Stability against breakup of charges (+4, −1, −1, −1) of masses (∞, 10, 5, 1) in a plane

Four point charges move in a continuous plane, with H = Σ pᵢ²/2mᵢ + Σᵢ<ⱼ qᵢqⱼ/rᵢⱼ and ħ = 1. Particles 1 to 4 have charges +4, −1, −1, −1 and masses ∞, 10, 5, 1. E is the bottom of the spectrum. Labels such as 12 name groups of particles. Is there a bound state, and by how much?

All bounds are rounded outwards (lower ones down, upper ones up). Percentages come from the printed numbers and, except the first trial function's, are rounded down.

By the HVZ theorem the continuum starts at the lowest breakup into two fragments. A trial energy proves binding only against lower bounds on those. A fragment with no attraction counts as 0, and a pair with attraction −g/r and ν = 1/mᵢ + 1/mⱼ has −2g²/ν. Triples are bounded below by a verified local energy (Barta) or by their pairs. Upper bounds come from Gaussians or from their own breakups. Rounded outwards:
12: g = 4, ν = 0.1, energy −320
13: g = 4, ν = 0.2, energy −160
14: g = 4, ν = 1, energy −32
123: [−423.74, −422.83], at least 32% below its pair 12
124: [−338.95, −338.26], at least 5.7% below its pair 12
134: [−179.14, −178.76], at least 11% below its pair 13

The breakups are:
fragments | their charges | energy
123 + 4 | +2, −1 | [−423.74, −422.83]
124 + 3 | +2, −1 | [−338.95, −338.26]
12 + 34 | +3, −2 | −320
134 + 2 | +2, −1 | [−179.14, −178.76]
13 + 24 | +3, −2 | −160
14 + 23 | +3, −2 | −32
234 + 1 | −3, +4 | 0
The lowest is 123 + 4. If the lowest breakup has oppositely charged fragments, their 1/r tail binds them. Here every breakup is of that type. So the system is bound whatever a trial function gives.

A first trial function is exp(−Σ aᵢⱼrᵢⱼ²), with a₁₂ = 2400, a₁₃ = 400, a₁₄ = 6.5 and the rest zero. Its kinetic energy is Σaν ≈ (2400 × 0.1 + 400 × 0.2 + 6.5 × 1) ≈ 327. Each ⟨1/r⟩ is √(2π/Ω), where Ω is the pair's resistance in a network of conductances aᵢⱼ: Ω₁₂ = 4.167×10⁻⁴, Ω₁₃ = 0.002500, Ω₁₄ = 0.1538, Ω₂₃ = 0.002917, Ω₂₄ = 0.1543, Ω₃₄ = 0.1563. The potential energy is −4 × 122.8 − 4 × 50.13 − 4 × 6.392 + 46.41 + 6.381 + 6.340 ≈ −658. The total, about −331, is 22% short of −423.74.

Sums of such Gaussians, with every aᵢⱼ locally optimized as a random search adds terms, under a growing cap on their widths, give in ball arithmetic the upper bounds U. Margins are relative, and rounded down.
Gaussians | U | margin below −423.74 | below −422.83 (no proof) | seconds
1 | −331 | −21.9% | −21.8% | 0.02
3 | −404 | −4.66% | −4.46% | 0.1
8 | −425 | 0.297% | 0.513% | 0.3
20 | −430.19 | 1.52% | 1.74% | 0.8
60 | −431.29 | 1.78% | 2.00% | 2.1
200 | −431.38 | 1.80% | 2.02% | 9.5

U first passes −423.74 with eight Gaussians. The system is bound, by at least 7.64. A separate splitting of H into triples gives E ≥ −434.4, so the binding energy is at most 11.6.

In the last trial state (⟨1/r⟩ is rounded so as to raise the energy, and ⟨r⟩ is uncertified):
pairs | qᵢqⱼ | ⟨1/r⟩ | ⟨r⟩ | ⟨r⟩ of the pair alone
12 | −4 | 156.01 | 0.0130 | 0.0125
13 | −4 | 68.225 | 0.0302 | 0.0250
14 | −4 | 8.6228 | 0.237 | 0.125
23 | +1 | 52.150 | 0.0341 | –
24 | +1 | 8.4568 | 0.238 | –
34 | +1 | 8.0747 | 0.241 | –